Seven strictly correlated electrons in a Gaussian dot with a dome-shaped core

In the continuous plane, seven electrons have a density ρ that is the sum of a part ∝ √(1 − r²/4) for r < 2, holding 1, and a part ∝ exp(−r²/25), holding 6. Pairs at distance d repel with w = 1/d. V is the least mean repulsion of any plan, a joint distribution of the 7 positions with density ρ.

Bounds on V and on integrals are rounded outwards (lower ones down, upper ones up), and percentages come from the printed numbers unless stated otherwise. The tangent's constant term is rounded down.

For a closed-form bound, project each position stereographically to a unit vector X in three dimensions, with r = 2.9 on the equator. Then 1/d = cc′/|X − X′| for c² = 5.8/(8.41 + r²). By its tangent in |X − X′|² near 1.55², 1/|X − X′| is at least 0.6991 + 0.2685 X·X′. The pair sums are squares of Σc and ΣcX less self-terms, and a mean square is at least the squared mean. With ∫ρc ≥ 3.719, ∫ρc² ≤ 2.189 and |∫ρcX| ≥ 0.31, this gives V ≥ ½[0.6991(3.719² − 2.189) + 0.2685(0.31² − 2.189)] ≥ 3.78.

Upper bounds. The mean number N(r) within r is 1, 2, … at r = 1.34, 2.13, 3.18, 4.16, 5.24, 6.69. Cut ρ into 1400 thin annuli of equal weight, deal them into 200 equally likely configurations, optimize each one's angles and rotate it at random. Placing electrons at N(r) = t, 1 + t, 2 + t, … for 0 < t < 1 gives V ≤ 4.0124, the zigzag t, 2 − t, 2 + t, 4 − t, 4 + t, … gives 3.9769, and annealing the deal gives 3.9708 (3 s).

Lower bounds. Suppose w ≥ g = u(r) + u(r′) + Σ_{l≤L} K_l(r, r′) cos lθ at all radii and mutual angles θ, where each kernel K_l is positive semidefinite. Summed over all pairs and self-pairs, its term is a sum of squared multipole moments, which average at least those of ρ (zero for l > 0). So V ≥ 6∫ρu + ½∬ρρK₀ − ½Σ∫ρK_l(r, r). A semidefinite program finds g in 18 radial splines, and interval arithmetic checks it everywhere, lowering it slightly where needed. Gaps to the best plan are relative to its repulsion:
L | unknowns | V ≥ | gap | time | g at r = r′ = 3.7
0 | 171 | 3.1946 | 20% | 4 s | 0.135
1 | 342 | 3.8211 | 3.8% | 7 s | 0.188 + 0.066 cos θ
2 | 513 | 3.9423 | 0.72% | 6 s | 0.216 + 0.107 cos θ + 0.026 cos 2θ
3 | 684 | 3.9598 | 0.28% | 5 s | 0.228 + 0.123 cos θ + 0.037 cos 2θ + 0.008 cos 3θ
4 | 855 | 3.9600 | 0.27% | 9 s | 0.228 + 0.123 cos θ + 0.037 cos 2θ + 0.008 cos 3θ
Terms of g under 0.0005 in size are left out.

So 3.9600 ≤ V ≤ 3.9708. What follows is uncertified. In the best plan, multipole fluctuations account for 7% of the unrounded gap (l = 0), 20% (l = 1), 8% (l = 2) and 3% (l = 3). The rest is any other l, w − g on the plan's pairs, and discretization.

The bound's derivative approximates the Kantorovich potential v = δV/δρ; a trap −v would balance the repulsion. The last three columns are averages over the best plan, for an electron at r and for the count within r:
r | N(r) | ρ | v − v(9.2) | r² × outward force | distance to nearest neighbour | count's variance
0.57 | 0.20 | 0.19 | 1.29 | 0.04 | 2.6 | 0.16
1 | 0.59 | 0.18 | 1.23 | 0.17 | 2.5 | 0.24
1.5 | 1.23 | 0.15 | 1.13 | 0.48 | 2.5 | 0.17
2 | 1.89 | 0.065 | 1.01 | 0.93 | 2.7 | 0.27
2.7 | 2.52 | 0.057 | 0.853 | 1.64 | 2.9 | 0.29
3.4 | 3.22 | 0.048 | 0.703 | 2.38 | 3.2 | 0.22
4 | 3.84 | 0.040 | 0.587 | 2.98 | 3.7 | 0.39
4.6 | 4.43 | 0.033 | 0.483 | 3.51 | 3.9 | 0.49
5.4 | 5.13 | 0.024 | 0.363 | 4.05 | 4.3 | 0.16
6.3 | 5.77 | 0.016 | 0.250 | 4.53 | 5.0 | 0.17
7.6 | 6.40 | 0.0076 | 0.120 | 5.02 | 5.9 | 0.26
9.2 | 6.80 | 0.0026 | 0 | 5.40 | 7.0 | 0.16

How closely the rounded series for g follow w at r = r′ = 3.7 (rounded and not yet lowered, they can slightly exceed it):
θ | w | L = 1 | L = 2 | L = 4
15° | 1.035 | 0.252 | 0.342 | 0.385
30° | 0.522 | 0.245 | 0.322 | 0.353
45° | 0.353 | 0.235 | 0.292 | 0.309
60° | 0.270 | 0.221 | 0.257 | 0.263
75° | 0.222 | 0.205 | 0.221 | 0.222
90° | 0.191 | 0.188 | 0.190 | 0.191
105° | 0.170 | 0.171 | 0.166 | 0.170
120° | 0.156 | 0.155 | 0.150 | 0.156
150° | 0.140 | 0.131 | 0.136 | 0.140
180° | 0.135 | 0.122 | 0.135 | 0.134

Each program's dual is a relaxed pair distribution. In any plan 7 + 2⟨Σ_{i<j} cos lθ⟩ is a mean square, but these distributions need to keep it nonnegative only for l ≤ L:
l | L = 1 | L = 2 | L = 4 | plan
1 | 0.4 | 0.1 | 0.1 | 0.1
2 | −29 | 2.3 | 1.7 | 1.3
3 | 22 | −15 | 3 | 2.6
4 | 32 | 26 | 5 | 10
5 | −10 | 0.2 | 23 | 8
6 | −6 | 14 | −1.4 | 3

Some of the plan's configurations, as radii and angles from the outermost, with their repulsion before rounding:
11 at 0°, 4.3 at 130°, 4.0 at 272°, 3.7 at 202°, 3.2 at 60°, 2.3 at 341°, 0.41 at 170°: repulsion 3.99
7.9 at 0°, 6.4 at 91°, 4.6 at 239°, 3.5 at 157°, 2.7 at 316°, 1.9 at 53°, 0.71 at 215°: repulsion 3.97
7.1 at 0°, 6.3 at 88°, 4.9 at 242°, 3.8 at 157°, 2.5 at 316°, 1.7 at 57°, 0.92 at 210°: repulsion 4.00
6.8 at 0°, 6.0 at 135°, 4.5 at 211°, 3.7 at 281°, 3.1 at 71°, 1.4 at 348°, 1.1 at 168°: repulsion 4.06
8.8 at 0°, 5.5 at 89°, 5.1 at 276°, 4.2 at 183°, 2.2 at 3°, 1.4 at 112°, 1.3 at 252°: repulsion 3.92